Do 6fσ and 6hσ cross in LiHe⁴⁺?

An electron in ℝ³ has H = −½Δ − 3/r_A − 2/r_B in atomic units, with A and B fixed R apart. In ξ = (r_A+r_B)/R and η = (r_B−r_A)/R, the level 6fσ has axial angular momentum m = 0, 2 nodes in ξ and 3 nodes in η, and 6hσ has m = 0, no node in ξ and 5 nodes in η (the names are those of the united atom). Are their energies E(R) ever equal?

Bounds are rounded outwards (lower ones down, upper ones up). The column "apart by at least" and the percentage come from the printed bounds.

6fσ starts from charge 5's 6f as −25/72 − 0.004409R². 3sσ, 4pσ, 5dσ and 6fσ never cross, so at large R they end at −1/2 (n = 3 on A), −9/32 (n = 4 on A), −2/9 (n = 3 on B) and −9/50 (n = 5 on A), 6fσ with parabolic numbers n₁ = 2, n₂ = 2. There it is about −9/50 − 2/R.
6hσ starts from charge 5's 6h as −25/72 − 0.001079R². The levels 1sσ, 2pσ, … differ only in η nodes and never cross. At large R the first 5 go to A's n = 1 to 3 and B's n = 1 to 2, so 6hσ ends at −9/32 on A, with n = 4 and parabolic numbers n₁ = 0, n₂ = 3. There it is about −9/32 − 2/R − 12/R².
These series put 6fσ lower at small R and 6hσ lower at large R.

With E = −2p²/R², 2r_Ar_B(H−E) is the sum of X = −∂(ξ²−1)∂ + p²(ξ²−1) − 5Rξ on ξ > 1 and Y = −∂(1−η²)∂ + p²(1−η²) − Rη on |η| < 1. 6fσ pairs X's third eigenvalue α with Y's fourth β, and 6hσ the lowest with the sixth. As α + β grows with p and vanishes at the level, a level is above a trial energy exactly when its α + β > 0 there. On Laguerre and Legendre series, X and Y are diagonal plus a sum of squares. Dropping the squares beyond a cut gives exact floors under α and β, and zeroing the coefficients beyond it gives ceilings.
At R = 5 and p = 2.25, 6fσ has α ≤ −15.8 and β ≤ 14.8, so α + β ≤ −1; 6hσ has α ≥ −31.2 and β ≥ 32.6, so α + β ≥ 1.4. So 6fσ < −2(2.25/5)² < 6hσ.
At R = 8 and p = 3.7, 6fσ has α ≥ −17 and β ≥ 19, so α + β ≥ 2; 6hσ has α ≤ −39.3 and β ≤ 37.3, so α + β ≤ −2. So 6hσ < −2(3.7/8)² < 6fσ.
Hence they cross between 5 and 8. At 8, cuts at N Laguerre and L Legendre terms give:
N | L | 6hσ | 6fσ | apart by at least | time
4 | 7 | [−0.565, −0.459] | [−0.399, −0.390] | 0.06 | 10 ms
4 | 9 | [−0.4819, −0.4774] | [−0.3958, −0.3906] | 0.0816 | 10 ms
5 | 11 | [−0.4778, −0.4777] | [−0.3931, −0.3930] | 0.0846 | 10 ms

Bisecting [5, 8], with cuts that enclose each level to 1/30 of their difference before rounding:
R | 6fσ | 6hσ | lower | N, L (each the larger of the two levels')
6 | [−0.416, −0.415] | [−0.404, −0.403] | 6fσ | 5, 9
7 | [−0.406, −0.404] | [−0.438, −0.436] | 6hσ | 5, 10
6.5 | [−0.4105, −0.4103] | [−0.4187, −0.4184] | 6hσ | 5, 10
6.2 | [−0.4135, −0.4133] | [−0.4089, −0.4088] | 6fσ | 5, 10
6.4 | [−0.4115, −0.4113] | [−0.4152, −0.4151] | 6hσ | 5, 10
6.3 | [−0.41241, −0.41239] | [−0.41197, −0.41196] | 6fσ | 6, 11
6.35 | [−0.4120, −0.4118] | [−0.4136, −0.4135] | 6hσ | 5, 10
6.32 | [−0.41221, −0.41219] | [−0.41260, −0.41259] | 6hσ | 6, 11
A crossing lies in [6.3, 6.32], a range of 0.32%. The product RE falls as R grows, by the virial theorem, so the energy there is between 6.32×(−0.4122)/6.3 ≥ −0.4136 and 6.3×(−0.41239)/6.32 ≤ −0.4110, using long cuts for 6fσ's floor at 6.32 and its ceiling at 6.3.

There, uncertified, 6fσ has kinetic energy 0.350, ⟨ξ⟩ = 1.90 and ⟨η⟩ = −0.11 in its eigenfunctions of X and Y, and 6hσ has 0.612, 1.69 and −0.05, so the slopes differ by 0.262/6.30 ≈ 0.042. Both have m = 0, yet the non-crossing rule fails, because α is a further conserved quantity: about −16.6 for 6fσ and −34.3 for 6hσ.

Since RE falls, on a stretch [x, y] the difference 6fσ − 6hσ is at least (y × 6fσ's floor at y − x × 6hσ's ceiling at x)/y:
on [10.5, 15], (10.5×0.54 − 15×0.32)/15 ≥ 0.0580;
on [8.2, 10.5], (8.2×0.48 − 10.5×0.37)/10.5 ≥ 0.00485;
on [8, 8.2], (8×0.477 − 8.2×0.391)/8.2 ≥ 0.0743.
That excludes a crossing from 8 to 15.